Two qubits with YY coupling, and one mode with transverse coupling

With Pauli matrices X, Y, Z and an untruncated oscillator a, in units of a's quantum,
H = 0.5Z₁ + Z₂ − 0.25Y₁Y₂ + a†a + 0.6(X₁ + X₂)(a + a†).
Bound the ground energy E from below, by sums of squares and by constraints on the ground state's moments.

Bounds are rounded outwards (lower ones down, upper ones up). Gaps and percentages come from the printed numbers, unless stated otherwise.

H is real and commutes with Z₁Z₂(−1)^(a†a). A Ritz state with up to 12 quanta gives E ≤ −2.00553760, which is S ≈ 0.485 below the uncoupled level at −1.521. Dropping the square A†A with A = 0.6(X₁ + X₂) + a leaves −0.72 + 0.5Z₁ + Z₂ − 0.72X₁X₂ − 0.25Y₁Y₂, so E ≥ −2.2920, a gap of 0.59 S.

Any other squares A†A may be dropped too, if what remains acts on the qubits alone. Letting A combine a, a† and qubit operators of the same symmetry gives −2.0410, closing 88% of that gap. Further terms in A, the best pair first, with the runners-up in brackets:
X₁X₂a and X₁X₂a†: −2.0115, 98% closed (in their place, the pair with Z₁a would reach about −2.0200 and that with Z₂a −2.0244).
Y₁Y₂a and Y₁Y₂a†: −2.00646, 99.7% closed (in their place, the pair with Z₁Z₂a would reach about −2.00646 and that with Z₁a −2.00770).

Pruned and rounded, such a certificate is H = R + Σ Qᵢⱼvᵢ†vⱼ, with Q positive semidefinite and given by its lower triangle:
v = (X₁, X₂, iY₂, X₁Z₂, iY₁Z₂, Z₁X₂, a, a†, X₁X₂a, X₁X₂a†),
Q = [0.479; 0.403, 0.344; −0.1, −0.094, 0.058; 0.365, 0.332, −0.171, 0.533; −0.112, −0.105, 0.063, −0.192, 0.073; 0.114, 0.1, −0.038, 0.125, −0.043, 0.035; 0.366, 0.28, 0.037, −0.022, 0.041, 0.042, 0.647; −0.178, −0.15, 0.037, −0.134, 0.041, −0.042, −0.14, 0.069; 0.235, 0.206, −0.078, 0.258, −0.088, 0.068, 0.087, −0.087, 0.142; 0.235, 0.206, −0.078, 0.258, −0.088, 0.068, 0.087, −0.087, 0.14, 0.142].
Expanding reproduces H's terms with oscillators, for example:
X₁a: 0.366 − 0.178 + 0.206 + 0.206 = 0.6
X₂a: 0.235 + 0.235 + 0.28 − 0.15 = 0.6
a†a: 0.647 + 0.069 + 0.142 + 0.142 = 1
iY₁a: 0.068 − 0.068 = 0
iY₂a: −0.037 + 0.037 + 0.258 − 0.258 = 0
X₁Z₂a: 0.078 + 0.078 − 0.022 − 0.134 = 0
iY₁Z₂a: −0.041 + 0.041 = 0
Z₁X₂a: 0.042 − 0.042 = 0
iZ₁Y₂a: 0.088 − 0.088 = 0
a²: −0.14 + 0.14 = 0
What remains is R = −1.733 − 0.084Z₁ + 0.082Z₂ − 0.29(X₁X₂ + Y₁Y₂) − 0.3Z₁Z₂, whose lowest eigenvalue gives E ≥ −2.037. This short version closes 89% of the first gap.

Allowing every A that is linear in the oscillator is the same as minimizing ⟨H⟩ over moments of degree 2 with all ⟨A†A⟩ ≥ 0, and gives −2.00604. An eigenstate also has ⟨[H, O]⟩ = 0, which that optimum violates. Of the most violated cases, these four gain most, with shares from unrounded bounds:
[H, X₁Z₂a] = −0.6Z₂ − 0.6iX₁Y₂ − X₁Z₂a + iY₁Z₂a − 1.2i(X₁Y₂a² + X₁Y₂a†a) has the mean −0.021. Imposed alone, it closes 38% of what is left.
[H, Z₁X₂a] = −0.6Z₁ − 0.6iY₁X₂ − Z₁X₂a + 2iZ₁Y₂a − 1.2i(Y₁X₂a² + Y₁X₂a†a) has the mean 0.021. Imposed alone, it closes 30% of what is left.
[H, X₁X₂a²] = −1.2(X₁a + X₂a) − 2X₁X₂a² + 2iX₁Y₂a² + iY₁X₂a² has the mean 0.028. Imposed alone, it closes 12% of what is left.
[H, iY₁a] = −0.6Z₁ − 0.6iY₁X₂ + X₁a − iY₁a − 1.2(Z₁a² + Z₁a†a) has the mean −0.021. Imposed alone, it closes 6.4% of what is left.
A ground state has ⟨O†[H, O]⟩ ≥ 0 as well, since O cannot lower its energy. One case limits the fourth moment:
O = a²: ⟨1.2(X₁a†²a + X₂a†²a) + 2a†²a²⟩ ≤ 0.

In the table O runs over the products whose commutator fits the degree, and ⟨Oᵢ†[H, Oⱼ]⟩ is a positive matrix.
constraints | moments | lower bound | gap/S | time
degree 2: squares | 27 | −2.00604 | 0.0010 | 9 ms
and [H, O] | 27 | −2.005580 | 8.7e-5 | 10 ms
and O†[H, O] | 27 | −2.005578 | 8.3e-5 | 30 ms
degree 4: squares alone | 65 | −2.00604 | 0.0010 | 30 ms
and O†[H, O] for O = a² | 65 | −2.005549 | 2.4e-5 | 20 ms
and [H, O] | 65 | −2.0055391 | 3.1e-6 | 20 ms
and O†[H, O] | 65 | −2.00553771* | 2.3e-7 | 90 ms
*Proved, but the solver was too inaccurate to tell whether these constraints give more.
Squares of degree 4 alone gain nothing, as their quartic terms cannot cancel. The solver's residuals are bounded with the ground state's ‖aᵏψ‖ ≤ 1.2ᵏ, which follows from taking those powers for O. Maximizing ⟨H⟩ under the last row's constraints gives E ≤ −2.0055375 with no trial state.

With ⟨H⟩ held below the Ritz bound, the sixth row encloses these moments of the equal mixture of ground states:
moment | first row's optimum (uncertified) | proved
⟨Z₁⟩ | −0.600 | [−0.5972, −0.5970]
⟨Z₂⟩ | −0.748 | [−0.7504, −0.7503]
⟨Y₁Y₂⟩ | 0.067 | [0.0646, 0.0648]
⟨X₁a⟩ | −0.728 | [−0.7297, −0.7295]
⟨X₂a⟩ | −0.622 | [−0.6187, −0.6185]
⟨a²⟩ | 0.810 | [0.8089, 0.8090]
⟨a†a⟩ | 0.679 | [0.6773, 0.6775]